Choosing moments to bound the energy of a C₁₃H₁₃ radical with one hexagon in the Hubbard model

The molecule is C₁₃H₁₃, with the SMILES [CH2]C(=C)C=C1C=CC(C=C)=CC1=C. Its 13 carbons, numbered in that order, have one π orbital each, and the 13 bonds are 1–2–3, 4–5–…–10, 11–12–13, 2–4, 5–12 and 8–11. The Hamiltonian is H = −t Σ hᵢⱼ + U Σ nᵢ↑nᵢ↓, where hᵢⱼ = Σσ (c†ᵢσ cⱼσ + h.c.) hops along a bond. Here t = 1 and U = 6, so energies are in units of t.

E₀ is the lowest energy of this finite lattice model with 13 π electrons. Which of 10 families of constraints raise a lower bound on it most?

Bounds are rounded outwards (lower ones down, upper ones up), and in the table of candidates, shares between 1.5% and 2% are rounded down. Unless stated otherwise, gaps and percentages come from the printed numbers.

The Hückel levels are ±2.299, ±1.848, ±1.503, ±1.181, ±0.765, ±0.245 and 0, so 13 free electrons leave an open shell, with one in the orbital at 0, at a total of −15.68. With the interaction, the best determinant found gives E₀ ≤ −4.180, and a matrix-product state of bond dimension 200 gives E₀ ≤ −5.317. Their difference, 1.137, serves as the correlation energy.

A ground state chosen with total Sᶻ = ½ makes the matrix ⟨A†B⟩ positive semidefinite for A, B in any list of operators, and has ⟨A†(Σnᵢ − 13)⟩ = ⟨A†(Sᶻ − ½)⟩ = 0, so the least ⟨H⟩ under these conditions is a lower bound. The first list has 1, cᵢσ, nᵢ, nᵢ↑nᵢ↓, cᵢ↑cᵢ↓, the spins Sᵢ and their adjoints. Averaging over particle–hole conjugation and the symmetry (1↔3) leaves 559 unknown moments, and the bound is −15.683, which up to rounding is no better than dropping the interaction. No state has the optimal moments found. They make atom 2 empty, single and double with probabilities p₀ = 0.000, p₁ = 1.000 and p₂ = 0.000, for which Cauchy–Schwarz limits √(⟨h₁₂⟩² + ⟨h₂₃⟩² + ⟨h₂₄⟩²) to √(8p₁)(√p₀ + √p₂) = 0.00, yet they have √(1.264² + 1.264² + 0.876²) = 1.99.

At atom 2 the equations of motion are
  [c₂↑, H] = −c₁↑ − c₃↑ − c₄↑ + 6n₂↓c₂↑,
  [n₂↓c₂↑, H] = 6n₂↓c₂↑ − (n₂↓c₁↑ − S⁻₂c₁↓ + c†₁↓c₂↑c₂↓) − (n₂↓c₃↑ − S⁻₂c₃↓ + c†₃↓c₂↑c₂↓) − (n₂↓c₄↑ − S⁻₂c₄↓ + c†₄↓c₂↑c₂↓).
They suggest some of these 10 candidates, each taken together with adjoints, spin-rotated images and i ↔ j:
- Hubbard operators: nᵢ↓cᵢ↑ on the 13 atoms
- bond hops: c†ᵢσ cⱼσ′ on the 13 bonds
- bond pairs: cᵢσ cⱼσ′ on the 13 bonds
- spin-dressed electrons: Sᶻᵢcⱼ↑ + S⁻ᵢcⱼ↓ on the 13 bonds
- charge-dressed electrons: nᵢcⱼ↑ on the 13 bonds
- pair-dressed holes: c†ⱼ↓cᵢ↑cᵢ↓ on the 13 bonds
- exchange operators: Sᵢ·Sⱼ on the 13 bonds
- distant spin dressings: Sᶻᵢcₖ↑ + S⁻ᵢcₖ↓ on the 17 pairs i, k two bonds apart
- two-site density matrices: ρ ⪰ 0 on the 13 bonds
- stationarity conditions: ⟨[H, A†B]⟩ = 0, true of any eigenstate, for A and B of the form cᵢ↑ or nᵢ↓cᵢ↑

Each round tries every candidate left. The table gives the share of the remaining gap that it closes, and the best is kept. A row ends when its family is kept, and too large means over 3500 moments. Nothing tried in round 4 reaches 2%, so we stop there. Figures for sets whose bounds aren't printed use unrounded values.

candidate | round 1 | round 2 | round 3 | round 4
Hubbard operators | 87%
bond hops | 85% | 4% | 14% | too large
bond pairs | 62% | 0% | <0.1% | too large
spin-dressed electrons | 0% | 55%
charge-dressed electrons | 72% | 18% | 3% | too large
pair-dressed holes | 57% | 5% | 1.5% | too large
exchange operators | 0% | 0% | <0.1% | too large
distant spin dressings | 0% | 22% | 53%
two-site density matrices | 45% | <0.1% | 1% | 1%
stationarity conditions | 0% | 1% | 1% | 1%

round | added | moments | largest block | seconds for the kept set | E₀ ≥ | gap/correlation energy
1 | Hubbard operators | 759 | 24 | 0.4 | −6.639 | 116%
2 | spin-dressed electrons | 1526 | 48 | 3.4 | −5.906 | 52%
3 | distant spin dressings | 3270 | 79 | 18 | −5.595 | 24%

The spin-dressed electrons work together with the Hubbard operators: they raise the bound by under 0.001 in round 1, but by 0.733 in round 2. Once the Hubbard operators are in, the gain from bond hops falls from 8.785 to 0.055. Leaving one family out of the final set multiplies its gap by 37 (Hubbard operators), 3.7 (spin-dressed electrons) and 2.1 (distant spin dressings).

Here are some uncertified moments of the optima found, beside the symmetry-averaged trial state's. Spin correlations are left out where the energy needn't fix them yet.

moment | round 1 | round 2 | round 3 | trial state
⟨n₁↑n₁↓⟩ | 0.029 | 0.030 | 0.031 | 0.031
⟨n₂↑n₂↓⟩ | 0.085 | 0.077 | 0.076 | 0.075
⟨n₄↑n₄↓⟩ | 0.052 | 0.056 | 0.057 | 0.055
⟨n₅↑n₅↓⟩ | 0.077 | 0.076 | 0.078 | 0.076
⟨n₆↑n₆↓⟩ | 0.059 | 0.061 | 0.063 | 0.060
⟨n₇↑n₇↓⟩ | 0.058 | 0.061 | 0.063 | 0.061
⟨n₈↑n₈↓⟩ | 0.079 | 0.077 | 0.077 | 0.075
⟨h₁₂⟩ | 0.863 | 0.774 | 0.747 | 0.775
⟨h₂₄⟩ | 0.806 | 0.737 | 0.701 | 0.583
⟨h₄₅⟩ | 0.820 | 0.818 | 0.843 | 0.837
⟨h₅₆⟩ | 0.831 | 0.770 | 0.722 | 0.646
⟨h₅,₁₂⟩ | 0.749 | 0.661 | 0.624 | 0.585
⟨h₆₇⟩ | 0.916 | 0.907 | 0.932 | 0.913
⟨h₇₈⟩ | 0.822 | 0.761 | 0.727 | 0.656
⟨S₁·S₂⟩ | – | −0.396 | −0.354 | −0.384
⟨S₂·S₄⟩ | – | −0.354 | −0.282 | −0.218
⟨S₄·S₅⟩ | – | −0.420 | −0.395 | −0.415
⟨S₅·S₆⟩ | – | −0.380 | −0.286 | −0.254
⟨S₅·S₁₂⟩ | – | −0.300 | −0.196 | −0.202
⟨S₆·S₇⟩ | – | −0.493 | −0.465 | −0.476

With the multipliers checked in interval arithmetic, the families kept give −5.595 ≤ E₀ ≤ −5.317. For other values of U, here is the bracket with the first list and Hubbard operators, and the share of it that one more family closes. Families that would need 1800 moments or more in the original model are left out.

U | 1 | 2 | 4 | 8 | 16
E₀ ≤ | −12.833 | −10.515 | −7.247 | −4.144 | −2.158
E₀ ≥ | −13.089 | −11.156 | −8.423 | −5.421 | −3.039
bond hops | 0.2% | 2% | 4% | 4% | 3%
bond pairs | 0% | 0% | 0% | 0% | 1%
spin-dressed electrons | 55% | 56% | 55% | 56% | 60%
charge-dressed electrons | 16% | 16% | 17% | 18% | 16%
pair-dressed holes | 10% | 8% | 6% | 4% | 3%
exchange operators | 0% | 0% | 0% | 0% | 0%
two-site density matrices | 0.3% | <0.1% | <0.1% | 0.1% | 1%
stationarity conditions | 0.1% | 0.1% | 0.3% | 1% | 1%